Five neutrons in the 0k17/2 shell with a hexadecapole force: bounds on the lowest I = 37/2 level

Five neutrons occupy one j = 17/2 orbit, a finite basis of 18 states. In MeV,
H = −n₀ − 0.65 n₂ − 0.05 n₄ + 0.39 n₆ + 0.36 n₈ − 0.07 n₁₀ − 0.39 n₁₂ − 0.03 n₁₄ + 0.44 n₁₆,
where n_J counts the pairs of angular momentum J = 0, 2, …, 16. The pair energies are those of a pure hexadecapole–hexadecapole attraction, rounded. Bound E, the lowest of the twelve levels with total spin I = 37/2.

Bounds are rounded outwards (lower ones down, upper ones up), and the certificate's collected terms down. Gaps and percentages come from the printed numbers.

⟨H⟩ depends only on the mean n_J ≥ 0, so minimizing it under any conditions that every state obeys bounds E from below. There are 5·4/2 = 10 pairs, so E ≥ 10·(−1) = −10. Written as a sum over pairs, I² fixes X = 6 n₂ + 20 n₄ + 42 n₆ + 72 n₈ + 110 n₁₀ + 156 n₁₂ + 210 n₁₄ + 272 n₁₆ at I(I + 1) + 5·3·j(j + 1) = 1443/4 + 4845/4 = 1572. These sum rules give −3.82, at n₁₂ = 88/9 and n₁₄ = 2/9.

The square of the rank-k multipole operator (k = 2, …, 17) can't be negative. Recoupled into pairs, it is G_k = 5 + 2 Σ R_k(J) n_J ≥ 0, with R_k(J) = −18{17/2 17/2 J; 17/2 17/2 k} (a 6j symbol). With v particles unpaired (the seniority), the quasi-spin Casimir gives n₀ = (5 − v)(15 − v)/36. The levels divide into 1 with v = 3 and 11 with v = 5, so n₀ ≤ 2/3.

Of these 17 inequalities the minimum violates four. Each step imposes the violated one that raises the bound most. Bounds come from the unrounded minima.
1. G₂ = 5 + (6460 n₀ + 5749 n₂ + 4195 n₄ + 2050 n₆ − 290 n₈ − 2285 n₁₀ − 3251 n₁₂ − 2360 n₁₄ + 1360 n₁₆)/3230 is −5.00 there. Imposing G₂ ≥ 0 gives E ≥ −3.31, at n₀ ≈ 0.998, n₁₂ ≈ 7.56 and n₁₆ ≈ 1.45. In its place, G₁₁ (which was −1.7) would give −3.38, G₆ (which was −1.4) would give −3.72 and G₁₂ (which was −0.48) would give −3.77.
2. G₁₁ ≈ 5 − 2 n₀ + 0.9118 n₂ − 0.565 n₄ + 0.3878 n₆ − 0.3473 n₈ + 0.4639 n₁₀ − 0.6766 n₁₂ − 0.2446 n₁₄ − 0.0104 n₁₆ is −2.1 there. Imposing G₁₁ ≥ 0 gives E ≥ −3.06, at n₀ ≈ 0.2980, n₂ ≈ 0.7446, n₁₂ ≈ 7.490 and n₁₆ ≈ 1.467. In its place, n₀ ≤ 2/3 would give −3.19.
3. G₆ ≈ 5 + 2 n₀ + 0.63467 n₂ − 0.77033 n₄ − 0.44374 n₆ + 0.62014 n₈ + 0.22116 n₁₀ − 0.67048 n₁₂ + 0.51797 n₁₄ − 0.72478 n₁₆ is −0.017 there. Imposing G₆ ≥ 0 gives E ≥ −3.06, at n₀ ≈ 0.299, n₂ ≈ 0.744, n₁₂ ≈ 7.48, n₁₄ ≈ 0.0115 and n₁₆ ≈ 1.46.
Now all 17 hold. For a certificate, subtract the conditions with rounded multipliers, collect terms, and give all 10 pairs the lowest coefficient:
H ≥ H − 0.112 G₂ − 0.1192 G₁₁ − 0.002162 G₆ − 0.005094 (X − 1572)
≥ 6.8409 − 0.9900 n₀ − 0.9900 n₂ − 0.2284 n₄ + 0.0597 n₆ + 0.0433 n₈ − 0.6069 n₁₀ − 0.9899 n₁₂ − 0.9899 n₁₄ − 0.9900 n₁₆
≥ 6.8409 − 10·0.9900 ≥ −3.06.
Leaving out one group at a time, the linear program falls to −3.38 without the even-rank G_k and to −3.19 without the odd-rank G_k, and can spare seniority.

Trial states in this sector bound E from above. The one of seniority 3, with n_J ≈ 0.67, 0.20, 0.36, 0.64, 0.60, 1.80, 1.25, 1.85, 2.61, gives E ≤ 0.13. One of greatest G₂, with n_J ≈ 0.04, 0.75, 0.86, 0.87, 0.75, 1.02, 0.97, 1.48, 3.25, gives E ≤ 0.98. The best I = 37/2 vector in 69 determinants (20 ms), with n_J ≈ 0.25, 0.56, 0.17, 0.11, 0.49, 1.93, 2.72, 2.18, 1.59, gives E ≤ −0.97. The best vector's excess of 2.09 MeV over −3.06 comes from the certificate's terms (multiplier times value in the unrounded state), led by 0.3831·1.93 for n₁₀ (35%), 1.0333·0.493 for n₈ (24%), 0.1192·3.28 for G₁₁ (19%), 0.112·1.74 for G₂ (9%) and 0.7616·0.171 for n₄ (6%).

For O of the form a†a†a† (T1) or a†a†a (T2), the three-body terms of O†O + OO† ≥ 0 cancel, which leaves 46 matrix conditions on the n_J, of size ≤ 9. Step 3 violates 16, above all T2 at rank 7/2. That one implies 80 n₀ + 16 n₂ + 24 n₄ + 24 n₆ + 103 n₈ + 29 n₁₀ − 27 n₁₂ + 51 n₁₄ − 17 n₁₆ ≥ 0, where step 3 has −190, and this cut alone gives −3.06. With all 46, a minimum (uncertified) has n_J ≈ 0.47, 0.91, 0.00, 0, 0, 0.74, 4.50, 2.20, 1.18.
conditions | E ≥ | gap | time
sum rules | −3.82 | 184% | <1 ms
linear program | −3.06 | 135% | 1 ms
+ T1 | −3.06 | 135% | 20 ms
+ T2 | −2.42 | 94% | 60 ms
Gaps to the upper bound are shares of the 1.55 MeV of binding below 0.58, the mean energy of all states. So −2.42 ≤ E ≤ −0.97 MeV, with the lower bound from the T2 row, whose own certificate isn't printed.

Nearby spins have these numbers of levels, two lower bounds and upper bound.
I | levels | linear program | + T1, T2 | E ≤
29/2 | 17 | −3.75 | −3.06 | −1.08
31/2 | 15 | −3.60 | −2.92 | −1.03
33/2 | 15 | −3.43 | −2.76 | −1.35
35/2 | 13 | −3.25 | −2.59 | −0.85
37/2 | 12 | −3.06 | −2.42 | −0.97
39/2 | 10 | −2.86 | −2.23 | −0.83
41/2 | 10 | −2.66 | −2.04 | −0.99
43/2 | 7 | −2.31 | −1.45 | −0.25
A further trial vector, of unrestricted spin, puts the ground state at or below −2.61. Run on all 32 possible spins, listed or not, the linear program leaves I ≤ 41/2 for it, the least bound among the rest being −2.31 at I = 43/2. Adding T1 and T2 leaves I ≤ 33/2, the least bound among the rest being −2.59 at I = 35/2.